The third gap of the optical superlattice cos 2x − 0.8 cos 4x + cos 8x

An atom on the infinite line has H = −d²/dx² + V with V = cos 2x − 0.8 cos 4x + cos 8x, of period π, in recoil units. Bound the gap between bands 3 and 4.

Bounds are rounded outwards (lower ones down, upper ones up). Percentages, and bounds on the gap for this V, come from the printed numbers.

V is even, so by Floquet theory gap n lies between the levels aₙ and bₙ that grow out of cos nx and sin nx. Here they are a₃ and b₃, of antiperiod π. Subdividing the period proves V ≥ v = −1.87, against −2.8 from the amplitudes alone.

a₃ is the second level among cos x, cos 3x, cos 5x, …, where
V cos x = 0.5 cos x + 0.1 cos 3x − 0.4 cos 5x + 0.5 cos 7x + 0.5 cos 9x
V cos 3x = 0.1 cos x + cos 5x − 0.4 cos 7x + 0.5 cos 11x
V cos 5x = −0.4 cos x + cos 3x + 0.5 cos 7x − 0.4 cos 9x + 0.5 cos 13x
Twice the mean of f(H − E)g, for f and g up to cos 5x, is the matrix

  [1.5 − E, 0.1, −0.4]
  [0.1, 9 − E, 1]
  [−0.4, 1, 25 − E]

At E = 8.94 its pivots in Gaussian elimination (exact in sign) are −7.44, 0.0613 and −0.0452. As two are negative, min–max gives a₃ < 8.94. On the omitted waves H − E ≥ q² + v − E, where q ≥ 7 is the wave number. So the Schur complement is at least the matrix minus Σ uuᵀ/(q² + v − E), with u each wave's column of couplings. For the lower bound take E = 8.932:

omitted | u | denominator
cos 7x | (0.5, −0.4, 0.5) | 49 − 1.87 − 8.932 = 38.198
cos 9x | (0.5, 0, −0.4) | 81 − 1.87 − 8.932 = 70.198
cos 11x | (0, 0.5, 0) | 121 − 1.87 − 8.932 = 110.198
cos 13x | (0, 0, 0.5) | 169 − 1.87 − 8.932 = 158.198

The entries that change are
(1, 1): −7.432 − 0.25/38.198 − 0.25/70.198 ≈ −7.442106
(1, 2): 0.1 + 0.2/38.198 ≈ 0.105236
(1, 3): −0.4 − 0.25/38.198 + 0.2/70.198 ≈ −0.403696
(2, 2): 0.068 − 0.16/38.198 − 0.25/110.198 ≈ 0.061543
(2, 3): 1 + 0.2/38.198 ≈ 1.005236
(3, 3): 16.068 − 0.25/38.198 − 0.16/70.198 − 0.25/158.198 ≈ 16.057596

The pivots become −7.44, 0.0630 and 0.229. As only one is negative, a₃ ≥ 8.932.

b₃ is the second level among sin x, sin 3x, sin 5x, …, where
V sin x = −0.5 sin x + 0.9 sin 3x − 0.4 sin 5x − 0.5 sin 7x + 0.5 sin 9x
V sin 3x = 0.9 sin x − 0.4 sin 7x + 0.5 sin 11x
V sin 5x = −0.4 sin x + 0.5 sin 7x − 0.4 sin 9x + 0.5 sin 13x
Up to sin 5x the matrix is

  [0.5 − E, 0.9, −0.4]
  [0.9, 9 − E, 0]
  [−0.4, 0, 25 − E]

At E = 9.095 its pivots are −8.60, −0.000759 and 18.2. As two are negative, b₃ < 9.095. For the lower bound take E = 9.086:

omitted | u | denominator
sin 7x | (−0.5, −0.4, 0.5) | 49 − 1.87 − 9.086 = 38.044
sin 9x | (0.5, 0, −0.4) | 81 − 1.87 − 9.086 = 70.044
sin 11x | (0, 0.5, 0) | 121 − 1.87 − 9.086 = 110.044
sin 13x | (0, 0, 0.5) | 169 − 1.87 − 9.086 = 158.044

The entries that change are
(1, 1): −8.586 − 0.25/38.044 − 0.25/70.044 ≈ −8.5961405
(1, 2): 0.9 − 0.2/38.044 ≈ 0.8947429
(1, 3): −0.4 + 0.25/38.044 + 0.2/70.044 ≈ −0.3905733
(2, 2): −0.086 − 0.16/38.044 − 0.25/110.044 ≈ −0.0924775
(2, 3): 0 + 0.2/38.044 ≈ 0.0052571
(3, 3): 15.914 − 0.25/38.044 − 0.16/70.044 − 0.25/158.044 ≈ 15.9035625

The pivots become −8.60, 0.000653 and 14.0. As only one is negative, b₃ ≥ 9.086.

So 0.146 ≤ b₃ − a₃ ≤ 0.163. With other numbers of waves in each sector:

waves | a₃ | b₃ | uncertainty/gap | time
2 | [8.925, 9.002] | [9.0865, 9.0943] | 55% | 3 ms
3 | [8.9328, 8.9399] | [9.0865, 9.0942] | 9.6% | 2 ms
4 | [8.9331, 8.9354] | [9.0868, 9.0892] | 3.1% | 2 ms
5 | [8.9331, 8.9354] | [9.0868, 9.0891] | 3.0% | 2 ms
6 | [8.9331829, 8.9331902] | [9.08688893, 9.08688921] | 0.0049% | 2 ms
7 | [8.93318306, 8.93318332] | [9.08688893, 9.08688921] | 0.00035% | 2 ms

The gap therefore lies in [0.15370561, 0.15370615].

Perturbatively, a₃ − b₃ is about twice the amplitude for scattering from wave number −3 to 3. Keeping only forward steps:
−3 → −1 → 1 → 3: 0.5×0.5×0.5/(8×8) ≈ 0.00195
−3 → −1 → 3: 0.5×(−0.4)/8 ≈ −0.0250
−3 → 1 → 3: (−0.4)×0.5/8 ≈ −0.0250
Twice their sum is about −0.0961, which is 0.625 times the true value.

Changing one amplitude:

amplitude of cos 8x | a₃ − b₃
−1 | [−0.0369, −0.0368]
0 | [−0.0953, −0.0952]
0.5 | [−0.125, −0.124]
1 | [−0.154, −0.153]
2 | [−0.212, −0.211]
3 | [−0.269, −0.268]